Onsager's bound for 90 line charges in a round harmonic trap

90 classical line charges (or point vortices) move in a plane: 50 of kind A (charge q = 2, stiffness s = 1) and 40 of kind B (charge q = 1, stiffness s = 4). A pair at distance r has the energy −qq′ ln r, and the trap gives each particle qsρ²/2, where ρ is its distance from the centre. Enclose the lowest energy E₀.

Bounds are rounded outwards (lower ones down, upper ones up). Percentage gaps come from the printed bounds.

Onsager's idea is to smear each charge over a disc of radius a. By Newton's theorem that can only lower the repulsions, and it adds the self-energy q²(1/8 − ½ ln a). The result is a charged fluid, whose energy is convex in its density, so it can't lie below the fluid's equilibrium.

The fluid. A layer that encloses the charge y balances at ρ² = y/s, and adds (y/2)(1 − ln(y/s)) per unit charge, whose integral is y²(3/8 − ¼ ln(y/s)). Stiffer kinds lie inside, with empty gaps between them.
kind | y | ρ | energy
B | 0 to 40 | 0 to 3.162 | −321.034
A | 40 to 140 | 6.325 to 11.832 | −15988.496
The total is −16309.530.

Smearing also raises a particle's trap energy by (1/4)qsa². The two costs are least at a² = q/s, when the disc has the fluid's density, and then total q²(3/8 − ½ ln a). The table uses the unrounded a.
kind | a | cost each | cost in all
A | 1.4142 | 0.80685 | 40.343
B | 0.5 | 0.72157 | 28.863
Subtracting 69.206 gives E₀ ≥ −16378.74.

The best of 300 numerical descents gives −16378.74 ≤ E₀ ≤ −16376.43. Its particles lie at these ρ:
kind | fluid | crystal | 2a | median distance to the nearest particle of any kind
A | 6.32–11.83 | 11 at 7.48–7.55, 11 at 8.08–8.16, 28 at 10.30–10.72 | 2.83 | 2.30
B | 0.00–3.16 | 1 at 0.005, 7 at 1.00, 13 at 1.82–1.91, 19 at 2.72–2.75 | 1.00 | 0.89

Overlapping discs account for 23.2% of the gap (uncertified, from unrounded values): 68 AA pairs within 2.83, the closest at 2.29 (22.1%) and 72 BB pairs within 1.00, the closest at 0.86 (1.1%). The rest is the smeared crystal's energy above the fluid's. Relative to Σq² = 240, the gap is 0.96%. Other shapes, each at its best size, do no better:
smearing | lower bound | gap
hollow rings | −16390.4 | 5.8%
Gaussian clouds | −16383.37 | 2.9%
discs of one radius, 0.961 | −16404.4 | 12%